Temple and Schur bounds for Cr₃Cu₂ as a strip of 3 edge-sharing triangles

Sites 1, 3, 5 are Cr³⁺ (s = 3/2); sites 2, 4 are Cu²⁺ (s = 1/2). H = Σ J Sᵢ·Sⱼ over 7 bonds (model values, cm⁻¹):
J = 10 on 2–3, 3–4
J = −10 on 1–2, 4–5
J = −9 on 2–4
J = 8 on 1–3, 3–5
Bound E(S), the lowest energy of total spin S, and find the ground state's spin.

Bounds are rounded outwards (lower ones down, upper ones up), and the squared elements w and the terms of Schur's sum are rounded up. Errors and differences come from the printed numbers.

With S(…) summing spins, H is H₀ = −10 S₁·S₂ − 10 S₄·S₅ + 8 S(1,2,4,5)·S₃ plus V = 2 S₂·S₃ − 9 S₂·S₄ + 2 S₃·S₄. If S(1,2), S(4,5) and S(1,2,4,5) have spins a, b and c, H₀ has Kambe's levels ε = −5 a(a+1) − 5 b(b+1) − 4 c(c+1) + 4 S(S+1) + 30. Piece by piece,
  2 S₃·S(2,4) ≥ −2×1×(3/2 + 1) = −5
  −9 S₂·S₄ ≥ −9×(1/2)×(1/2) = −2.25
So V ≥ −5 − 2.25 = −7.25.

By Weyl, a sector's nth level is at least its nth ε − 7.25; ρ is this bound for n = 2. Its first Kambe state has ⟨H⟩ = η ≥ E, where each bond of V adds J × projection factors × the dot product of the groups it joins. V's squared elements w to other states follow from 6j symbols, and only nonzero ones are listed. Temple gives E ≥ η − Σw/(ρ − η) if η < ρ. The Schur complement gives E ≥ L if L < ρ and Σ w/(ε − 7.25 − L) ≤ η − L.

S = 5/2, 12 multiplets: (a, b, c) = (2, 2, 4) at ε = −75, (2, 2, 3) at −43, (1, 2, 3) at −23, (2, 1, 3) at −23, …
  η = −75 + 2×(1/8)×(−15/2) − 9×(1/4)×(1/4)×4 + 2×(1/8)×(−15/2) = −81, and ρ = −50.25.
  To (1, 2, 3) at −23: w = 2²×405/896 < 1.809
  To (2, 1, 3) at −23: w = 2²×405/896 < 1.809
  Temple: E ≥ −81 − 3.618/30.75 ≥ −81.1177.
  Schur: L = −81.0712 works, as 1.809/50.8212 + 1.809/50.8212 ≤ 0.0356 + 0.0356 = 0.0712 ≤ 0.0712.

S = 3/2, 13 multiplets: (a, b, c) = (2, 2, 3) at ε = −63, (1, 2, 3) at −43, (2, 1, 3) at −43, (2, 2, 2) at −39, …
  η = −63 + 2×(1/8)×(−6) + 0 + 2×(1/8)×(−6) = −66, and ρ = −50.25.
  To (1, 2, 3) at −43: w = (2×2 + 9)²×3/32 < 15.844
  To (2, 1, 3) at −43: w = (−9 − 2×2)²×3/32 < 15.844
  To (1, 2, 2) at −19: w = 2²×21/80 = 1.05
  To (2, 1, 2) at −19: w = 2²×21/80 = 1.05
  Temple: E ≥ −66 − 33.788/15.75 ≥ −68.1453.
  Schur: L = −67.8509 works, as 15.844/17.6009 + 15.844/17.6009 + 1.05/41.6009 + 1.05/41.6009 ≤ 0.900182 + 0.900182 + 0.02524 + 0.02524 = 1.850844 ≤ 1.8509.

Diagonalization certifies −81.065574 ≤ E(5/2) ≤ −81.065573. Errors from that upper end, relative to η − E ≈ −81 + 81.065573 = 0.065573, with Schur and Ritz keeping the lowest Kambe states exactly:
  Weyl: ≥ −82.25 (1806%)
  Temple: ≥ −81.1177 (79%)
  1 to 2 states: ≥ −81.0712 (8.6%), ≤ −81 (100%)
  4 states: ≥ −81.065580 (0.011%), ≤ −81.06547 (0.16%)
Second-order perturbation theory, −81 − 1.809/52 − 1.809/52 ≈ −81.0696, is too low by 6.1% of η − E.

For other spins Weyl gives E(1/2) ≥ −58.25 from (2, 2, 2), E(7/2) ≥ −54.25 from (2, 2, 4), E(9/2) ≥ −18.25 from (2, 2, 4), and no less for the rest. So S = 5/2 is lowest, by between −67.8509 + 81.065573 = 13.214673 and −66 + 81.065574 = 15.065574 cm⁻¹.